The low levels of Li₂H₆¹¹⁺ as a piece of the diamond lattice

Nuclei 1–8, of charges 3, 1, 1, 1, 1, 1, 1, 3, are fixed at (0,1,4), (1,2,3), (2,1,2), (2,3,0), (3,0,3), (3,2,1), (4,3,2) and (5,4,1), in units of 0.8/√3. An electron in ℝ³, at distances r₁, …, r₈ from them, has H = −½Δ − 3/r₁ − 1/r₂ − … − 1/r₇ − 3/r₈ in atomic units. Which levels lie below −6.125, and in what order?

Bounds are rounded outwards (lower ones down, upper ones up). Gaps come from the printed bounds.

The point group C₂ makes the sites within {1,8}, {2,7}, {3,6} and {4,5} equivalent. Its 2 symmetry sectors are named here by a function that belongs to each, about the centroid, (s) being the invariant one. The second level of (s) is called 2(s). One s orbital on each of the 8 sites spans 4×(s) and 4×(x), and the 24 p orbitals span 12×(s) and 12×(x).

The table gives the distances Rᵢⱼ and, from their unrounded values, the potential of the other charges Zⱼ and ⟨H⟩ (rounded up) in each nucleus's own 1s orbital.
site | to 1 | to 2 | to 3 | to 4 | to 5 | to 6 | to 7 | to 8 | Σ Zⱼ/Rᵢⱼ | 1s energy
1 | 0 | 0.8 | 1.31 | 2.26 | 1.53 | 2.01 | 2.26 | 3.03 | 5.04 | −9.50
2 | 0.8 | 0 | 0.8 | 1.53 | 1.31 | 1.31 | 1.53 | 2.26 | 9.16 | −7.38
3 | 1.31 | 0.8 | 0 | 1.31 | 0.8 | 0.8 | 1.31 | 2.01 | 9.07 | −7.47
4 | 2.26 | 1.53 | 1.31 | 0 | 2.01 | 0.8 | 1.31 | 1.53 | 7.21 | −6.61

By Birman–Schwinger, the levels below −(3.5)²/2 are as many as the eigenvalues above 3.5 of Σ ZᵢPᵢₙ/n, where Zᵢ is site i's charge and Pᵢₙ projects on its shell n of Sturmians (hydrogen orbitals with exponent 3.5) in the inner product of −½Δ + 6.125. Past shell N, replacing 1/n by 0 can only lower that count, and by 1/(N+1) only raise it. The larger count is finite once 12/(N+1) < 3.5, from N = 3 on. Interval arithmetic gives these numbers of levels in each sector, and of states in all:
N | (s) | (x) | states | time
2 | ≥1 | ≥0 | ≥1 | 10 ms
3 | 1–9 | 1–9 | 2–18 | 40 ms
4 | 2–5 | 1–4 | 3–9 | 60 ms
6 | 3 | 2–3 | 5–6 | 0.3 s
8 | 3 | 3 | 6 | 1.8 s
So exactly 6 states, not counting spin, lie below −6.125.

Moving the exponent from 3.5 until a count changes encloses each level E.
level | N=4 (0.6 s) | N=6 (1.4 s) | N=8 (5.8 s) | functions | last gap/(−E)
1(s) | [−12.2, −8.4] | [−10.7, −9.4] | [−10.25, −9.73] | 816 | 5%
2(s) | [−9.39, −6.48] | [−8.99, −7.62] | [−8.81, −8.23] | 816 | 7%
3(s) | [−7.18, −5.37] | [−6.74, −6.33] | [−6.67, −6.54] | 816 | 2%
1(x) | [−12.2, −7.4] | [−10.6, −8.7] | [−10.12, −9.32] | 816 | 9%
2(x) | [−8.13, −5.57] | [−7.39, −6.69] | [−7.17, −6.90] | 816 | 4%
3(x) | [−7.23, −4.35] | [−6.87, −5.77] | [−6.79, −6.38] | 816 | 6%
Of 9 pairs of levels in different sectors, these columns order 3, 5 and 7. N = 8 proves (1(s), 1(x), overlapping) < 2(s) < 2(x) < (3(x), 3(s), overlapping).

The counts are also what Lehmann's method needs. If (H−λ)(H+6.125) is negative on the span of m independent trial functions of a sector, the top m of its counted levels lie above λ. With Ritz's upper bounds, even-tempered s, p, d and f Gaussians of that symmetry give
1(s) in [−10.012431, −10.012377], 2(s) in [−8.619280, −8.619216] and 3(s) in [−6.62862, −6.62836] (608 functions, 114 s);
1(x) in [−9.795148, −9.795073], 2(x) in [−7.03548, −7.03531] and 3(x) in [−6.68147, −6.68122] (608 functions, 113 s).
Taking the better of each pair of bounds, 1(s) < 1(x) < 2(s) < 2(x) < 3(x) < 3(s).

The first excitation, to 1(x), costs between 0.217 and 0.218.

With all lengths times 0.5, N = 8 gives 1(s) in [−16.667, −16.585], 1(x) in [−14.50, −14.25], 2(s) in [−11.31, −11.03], 2(x) in [−10.257, −10.228], 3(x) in [−7.61, −7.48] and 3(s) in [−9.52, −9.41]. So on the way 3(x) crosses 3(s).